Sharing out the kinetic energy in He₄H⁸⁺ as a piece of the face-centred cubic lattice

Nuclei 1–5, of charges 2, 2, 1, 2, 2, are fixed at (0,0,1), (1,0,0), (1,0,2), (1,2,2) and (2,1,2), in units of 1.2/√2. An electron in ℝ³, at distances r₁, …, r₅ from them, has H = −½Δ − 2/r₁ − 2/r₂ − 1/r₃ − 2/r₄ − 2/r₅ in atomic units. How well do fragments of fewer than 5 nuclei bound its ground energy E from below?

Bounds are rounded outwards (lower ones down, upper ones up). Gaps, and the percentages of them closed, come from the printed bounds.

The point group C₂ makes the sites within {1,5} and {2,4} equivalent. The distances are
site | to 1 | to 2 | to 3 | to 4 | to 5
1 | 0 | 1.2 | 1.2 | 2.08 | 2.08
2 | 1.2 | 0 | 1.70 | 2.4 | 2.08
3 | 1.2 | 1.70 | 0 | 1.70 | 1.2

If H is an average of Hamiltonians with charges on fewer sites, E is at least the average of their ground energies, since H's ground state is a trial state for each of these fragments. If each fragment's weight is shared among its images under C₂, it's enough to match the total charges 4 on {1,5}, 4 on {2,4} and 1 on {3}. Single atoms do best with charge 9 each and the weights 4/9, 4/9 and 1/9, which gives E ≥ −40.5. For more sites, a search with linear programs picks weights, and charges in steps of 0.5. Beyond pairs it skips some sets of sites, favouring the most spread out. Pairs are certified in spheroidal coordinates, larger fragments by Birman–Schwinger.

With nearest-neighbour pairs:
−½Δ − 4/r₁ − 5/r₂ (sites 1.2 apart) ≥ −15.88, weight 4/5
−½Δ − 4/r₁ − 5/r₃ (sites 1.2 apart) ≥ −15.88, weight 1/5
The charges add up: (4/5)(4) + (1/5)(4) = 4 on {1,5}; (4/5)(5) = 4 on {2,4}; (1/5)(5) = 1 on {3}. So E ≥ −(4/5)(15.88) − (1/5)(15.88) ≥ −15.88.

With all pairs:
−½Δ − 4.5/r₁ − 4.5/r₅ (sites 2.08 apart) ≥ −12.31, weight 4/9
−½Δ − 4.5/r₂ − 4.5/r₃ (sites 1.70 apart) ≥ −12.85, weight 2/9
−½Δ − 4.5/r₂ − 4.5/r₄ (sites 2.4 apart) ≥ −12.01, weight 1/3
The charges add up: (4/9)(9) = 4 on {1,5}; (2/9)(4.5) + (1/3)(9) = 4 on {2,4}; (2/9)(4.5) = 1 on {3}. So E ≥ −(4/9)(12.31) − (2/9)(12.85) − (1/3)(12.01) ≥ −12.33.

With triples:
−½Δ − 2.5/r₁ − 2.5/r₂ − 3/r₄ (sites 1.2, 2.08, 2.4 apart) ≥ −7.13, weight 1/27
−½Δ − 2.5/r₁ − 2.5/r₂ − 3/r₅ (sites 1.2, 2.08, 2.08 apart) ≥ −7.24, weight 5/27
−½Δ − 3/r₁ − 3/r₂ − 3.5/r₅ ≥ −9.30, weight 4/9
−½Δ − 3/r₂ − 3/r₃ − 3/r₄ (sites 1.70, 2.4, 1.70 apart) ≥ −8.21, weight 1/3
The charges add up: (1/27)(2.5) + (5/27)(5.5) + (4/9)(6.5) = 4 on {1,5}; (1/27)(5.5) + (5/27)(2.5) + (4/9)(3) + (1/3)(6) = 4 on {2,4}; (1/3)(3) = 1 on {3}. So E ≥ −(1/27)(7.13) − (5/27)(7.24) − (4/9)(9.30) − (1/3)(8.21) ≥ −8.48.

With quadruples:
−½Δ − 1.5/r₁ − 2/r₂ − 2/r₃ − 2.5/r₄ (sites 1.2, 1.2, 2.08, 1.70, 2.4, 1.70 apart) ≥ −6.45, weight 1/5
−½Δ − 2/r₁ − 2.5/r₂ − 2/r₃ − 2.5/r₅ (sites 1.2, 1.2, 2.08, 1.70, 2.08, 1.2 apart) ≥ −7.97, weight 3/10
−½Δ − 2/r₁ − 2/r₂ − 2/r₄ − 2/r₅ (sites 1.2, 2.08, 2.08, 2.4, 2.08, 1.2 apart) ≥ −6.20, weight 3/20
−½Δ − 2.5/r₁ − 2.5/r₂ − 2.5/r₄ − 2.5/r₅ ≥ −8.29, weight 7/20
The charges add up: (1/5)(1.5) + (3/10)(4.5) + (3/20)(4) + (7/20)(5) = 4 on {1,5}; (1/5)(4.5) + (3/10)(2.5) + (3/20)(4) + (7/20)(5) = 4 on {2,4}; (1/5)(2) + (3/10)(2) = 1 on {3}. So E ≥ −(1/5)(6.45) − (3/10)(7.97) − (3/20)(6.20) − (7/20)(8.29) ≥ −7.52.

All 5 nuclei together, with 11 Sturmian shells each, give −7.088 ≤ E ≤ −7.054 in 1.9 s. Gaps are measured from −7.054.
fragments | site sets tried | lower | gap/(−E) | previous gap closed | added time
atoms | 3 | −40.5 | 474% | – | –
nearest-neighbour pairs | 2 | −15.88 | 125% | 74% | 0.2 s
all pairs | 6 | −12.33 | 75% | 40% | 0.1 s
triples | 5 | −8.48 | 20% | 73% | 12 s
quadruples | 3 | −7.52 | 6.6% | 67% | 22 s

By weight, the chosen pairs are 2.10 apart, against 1.68 over all 10 pairs. Searching again without one pair and its equivalents takes −12.33 to −12.61 for {2,3}, −12.59 for {1,5} and −12.43 for {2,4}. The pair bound lets each fragment choose its own state, with these uncertified moments:
state | ⟨−½Δ⟩ | ⟨1/r⟩ at 1,5 | ⟨1/r⟩ at 2,4 | ⟨1/r⟩ at 3
{1,5}, charges 4.5, 4.5 | 10.0 | 2.48 | – | –
{2,3}, charges 4.5, 4.5 | 9.78 | – | 2.51 | 2.51
{2,4}, charges 4.5, 4.5 | 10.1 | – | 2.45 | –
all 5 | 1.7 | 1.09 | 0.864 | 0.987
On average they pay 9.98 of kinetic energy for 22.3 of attraction, where the real state pays 1.7 for 8.8.

The nuclei repel by at least 19.79, so the −15.88 from nearest-neighbour pairs, unlike the atoms' bound, puts this geometry above −2, the energy of He⁺ and 4 distant bare nuclei.